Exact dimer ground states of a spin-(1, 1, ½, ½) chain with two dimers per cell

Each cell n ∈ ℤ has spins aₙ, bₙ, cₙ and dₙ of lengths 1, 1, ½ and ½ (ħ = 1), in that order. With Tₙ = aₙ + bₙ and Uₙ = cₙ + dₙ,

H = D + λV, D = Σₙ [0.5 Tₙ² + Uₙ²], V = Σₙ [dₙ·Tₙ₊₁ + aₙ₊₁·Tₙ + bₙ₊₁·Tₙ + bₙ·Uₙ].

Singlets on these dimers have energy 0. Bracket the range −λ₋ ≤ λ ≤ λ₊ in which no state is lower.

Bounds are rounded outwards (lower ones down, upper ones up). Percentages come from the printed bounds.

If C is a spin, or a sum of spins, outside a dimer of total spin T, and has length at most ℓ, then −r T²/2 ≤ C·T ≤ ℓ T²/2, with r = 1 for ℓ = ½ and ℓ + 1 otherwise, the triplet being the worst case. H ≥ 0 as long as each dimer's term in D pays for its terms in λV.

For λ > 0, the terms of V, grouped by dimer, obey (dₙ₋₁ + aₙ₊₁ + bₙ₊₁)·Tₙ ≥ −(7/2) Tₙ²/2 and bₙ·Uₙ ≥ −2 Uₙ²/2, so λ₊ ≥ 2/7. H is also the sum of the translates of

0.25 T₁² + 0.25 T₂² + U₁² + λ[d₁·T₂ + a₂·T₁ + b₂·T₁ + b₁·U₁],

which on a₁…b₂ first turns negative at |λ| = 0.4704 for total spin 0, 0.5542 for 1, 0.8220 for 2 and 2.0181 for 3 (and no sooner for any other), so λ₊ ≥ 0.47.

Any state with ⟨λV⟩ < 0 wins once |λ| > ⟨D⟩/|⟨V⟩|. Trial states that gained little or nothing are left out. As a product state that repeats every two cells, couple b₁ + a₃ (spin 2) with a₂ to total spin 1, pointing up, so that, for example, ⟨b₁·a₂⟩ = −3/2, ⟨bᶻ₁⟩ = 3/4 and ⟨aᶻ₂⟩ = −1/2; couple c₁ with d₁ to a singlet, so that ⟨c₁·d₁⟩ = −3/4; likewise c₂ with d₂; point b₂ down. Per cell this has ⟨D⟩ = 81/32 and ⟨V⟩ = −27/8, so λ₊ ≤ 3/4. Matrix-product states of bond dimension χ give λ₊ ≤ 3.3328/5.4928 ≤ 0.6068 (χ = 4), 3.1904/5.4117 ≤ 0.5896 (χ = 8), 3.1771/5.4238 ≤ 0.5858 (χ = 16) and 3.1775/5.4313 ≤ 0.5851 (χ = 32). Sharing each term among its copies in a cluster, equally or optimally, gives these lower bounds on λ₊:

best cluster tried of each length | equal shares | optimized | short of 0.5851 by | time
a₁…b₂ | 0.470 | 0.470 | 20% | 0.03 s
d₁…b₃ | 0.460 | 0.475 | 19% | 0.05 s
c₁…b₃ | 0.472 | 0.475 | 19% | 0.1 s
a₁…a₃ | 0.416 | 0.501 | 14% | 1 s
d₁…a₄ | 0.387 | 0.501 | 14% | 7 s

So 0.501 ≤ λ₊ ≤ 0.5851. The lower bound comes from the row a₁…a₃, and the upper from the state with χ = 32, by separate certificates that are not printed.

For λ < 0, the terms of −V, grouped by dimer, obey −(dₙ₋₁ + aₙ₊₁ + bₙ₊₁)·Tₙ ≥ −(5/2) Tₙ²/2 and −bₙ·Uₙ ≥ −Uₙ²/2, so λ₋ ≥ 2/5. H is also the sum of the translates of

0.125 T₁² + 0.375 T₂² + U₁² + λ[d₁·T₂ + a₂·T₁ + b₂·T₁ + b₁·U₁],

which on a₁…b₂ first turns negative at |λ| = 0.8523 for total spin 2, 0.7025 for 3, 0.6841 for 4 and 0.8333 for 5 (and no sooner for any other), so λ₋ ≥ 0.684.

As a product state that repeats every cell, couple c₁ with d₁ to a singlet, so that ⟨c₁·d₁⟩ = −3/4; point a₁, b₁ up. Per cell this has ⟨D⟩ = 3 and ⟨V⟩ = 4, so λ₋ ≤ 3/4. Matrix-product states give λ₋ ≤ 3.2615/4.7351 ≤ 0.6888 (χ = 4) and 3.1858/4.6399 ≤ 0.6867 (χ = 8). Clusters give these lower bounds on λ₋:

best cluster tried of each length | equal shares | optimized | short of 0.6867 by | time
a₁…b₂ | 0.6834 | 0.6841 | 0.38% | 0.04 s
a₁…c₂ | 0.6834 | 0.6841 | 0.38% | 0.06 s
c₁…b₃ | 0.6826 | 0.6848 | 0.28% | 0.1 s
b₁…b₃ | 0.6824 | 0.6850 | 0.25% | 0.9 s
b₁…c₃ | 0.6824 | 0.6850 | 0.25% | 3 s

So 0.685 ≤ λ₋ ≤ 0.6867. The lower bound comes from the row b₁…b₃, and the upper from the state with χ = 8, by separate certificates that are not printed.